Barta's bound for the XXZ model on a polyhedron of 8 quadrilaterals and 3 hexagons

For 16 spins 1/2, H = Σ (SᵢˣSⱼˣ + SᵢʸSⱼʸ + 0.5 SᵢᶻSⱼᶻ) over 25 bonds: the path 1–2–…–16, 1–4, 1–12, 2–11, 3–6, 5–16, 7–10, 7–16, 8–15, 9–14, 13–16. Bound the lowest energy E with total Sᶻ = 0, and the step from E to the lowest energy with Sᶻ = 1.

Bounds are rounded outwards (lower ones down, upper ones up) unless marked “about”, and the stars' minima are rounded down. Errors and the step's range come from the printed bounds.

Rotating the sublattice {1,3,5,7,9,11,13,15} by π about z (Marshall) makes every exchange element −1/2, so E ≥ min Hψ/ψ for any ψ > 0 on the 12,870 configurations with 8 spins down. If a counts antiparallel bonds, ψ = 1 has Hψ/ψ = 3.125 − 0.75a. As a is at most 25 and averages 25×2×8×8/(16×15) = 40/3, −15.625 ≤ E ≤ −6.875.

Take ψ = tᵃ with t = 1.21. Exchanging an antiparallel bond's spins adds −½t^(the change in a) to the diagonal energy. The worst configuration at each a:
a | configurations | down spins of the worst | Hψ/ψ
25 | 2 | {1,3,5,7,9,11,13,15} | −3.125 − ½(18t⁻⁴ + 6t⁻⁵ + t⁻⁶) ≥ −8.640
21 | 50 | {1,4,6,7,9,11,13,15} | −2.125 − ½(5 + 3t⁻² + 4t⁻³ + 9t⁻⁴) ≥ −8.878
20 | 20 | {1,3,5,8,10,11,13,15} | −1.875 − ½(2t + 3 + t⁻¹ + 5t⁻² + 2t⁻³ + 7t⁻⁴) ≥ −8.904
19 | 198 | {2,4,6,7,10,12,14,15} | −1.625 − ½(t² + 2t + 5 + 4t⁻² + 7t⁻⁴) ≥ −9.066
18 | 186 | {1,2,5,6,8,10,13,14} | −1.375 − ½(2t + 8 + t⁻¹ + 3t⁻² + 2t⁻³ + 2t⁻⁴) ≥ −9.054
17 | 818 | {1,4,6,7,8,11,13,14} | −1.125 − ½(t² + 2t + 9 + 4t⁻² + t⁻⁴) ≥ −9.167
16 | 828 | {3,4,5,8,10,11,13,15} | −0.875 − ½(t⁴ + 2t + 8 + 2t⁻¹ + 2t⁻² + t⁻³) ≥ −8.949
15 | 1910 | {1,3,6,7,10,12,14,15} | −0.625 − ½(t⁴ + t² + 2t + 11) ≥ −9.139
14 | 1850 | {1,2,5,6,9,10,13,14} | −0.375 − ½(2t⁴ + 4t + 8) ≥ −8.939
13 | 2326 | {1,3,6,7,8,9,12,13} | −0.125 − ½(3t⁴ + t² + 2t + 7) ≥ −8.783
12 | 1994 | {3,4,5,9,10,11,13,14} | 0.125 − ½(t⁵ + 3t⁴ + 2t + 6) ≥ −8.598
11 | 1186 | {1,3,6…10,12} | 0.375 − ½(t⁶ + 3t⁴ + 2t² + 5) ≥ −8.374
10 | 910 | {3,4,5,6,9,10,13,14} | 0.625 − ½(4t⁴ + 2t³ + 2t² + 2t) ≥ −8.108
9 | 332 | {1,2,3,6…10} | 0.875 − ½(t⁶ + 3t⁴ + 4t² + 1) ≥ −7.338
8 | 194 | {1,2,3,4,8,9,14,15} | 1.125 − ½(2t⁵ + 6t⁴) ≥ −7.900
7 | 42 | {2,3,6…11} | 1.375 − ½(t⁶ + 6t⁴) ≥ −6.625
6 | 22 | {1,2,9…14} | 1.625 − ½(2t⁵ + 4t⁴) ≥ −5.256
4 | 2 | {1…6,11,12} | 2.125 − ½(2t⁵ + 2t⁴) ≥ −2.613
So E ≥ −9.167. Raising t worsens the row a = 15, and lowering it a = 17. Numerically, those values of a hold 15% and 19% of the true state's weight.

For comparison, a star of d bonds with Sᶻ = m has its lowest level at −Δ/4 − ½√((d+1)²/4 + (Δ² − 1)m²) if |m| ≤ (d − 1)/2, where Δ = 0.5 is the zz coupling. Its polarized states, at Δd/4, lie higher. H is the sum of the stars of 3 and 4 bonds around {1,3,5,7,9,11,13,15}, with the minima −0.125 − 4/4 and −0.125 − ½√(2.5² − 0.75×0.5²), so E ≥ −7×1.125 − 1.357 = −9.232.

The eigenvector certifies −8.15967 ≤ E ≤ −8.15966. Barta's and Rayleigh's bounds, each optimized, with parameters counted after symmetry and errors relative to that upper end:
  tᵃ (1 parameter): −9.163 (12%) and −7.969 (2.3%)
  a factor per bond (16 parameters, 0.1 s): −8.992 (10%) and −7.985 (2.1%)
  + pairs at distance 2 (35 parameters, 0.6 s): −8.706 (6.7%) and −8.099 (0.74%)
  + all pairs (56 parameters, 3 s): −8.541 (4.7%) and −8.128 (0.39%)
Rayleigh's best t is about 1.268, and at its unrounded value Barta's bound is about −9.9.

With 7 spins down, such functions give [−8.24, −7.897]. So by them alone the step lies between −8.24 + 8.128 = −0.112 and −7.897 + 8.541 = 0.644, which doesn't even show its sign. That sector's eigenvector certifies [−7.91412, −7.91411], and the two eigenvectors narrow the difference to [0.24554, 0.24556].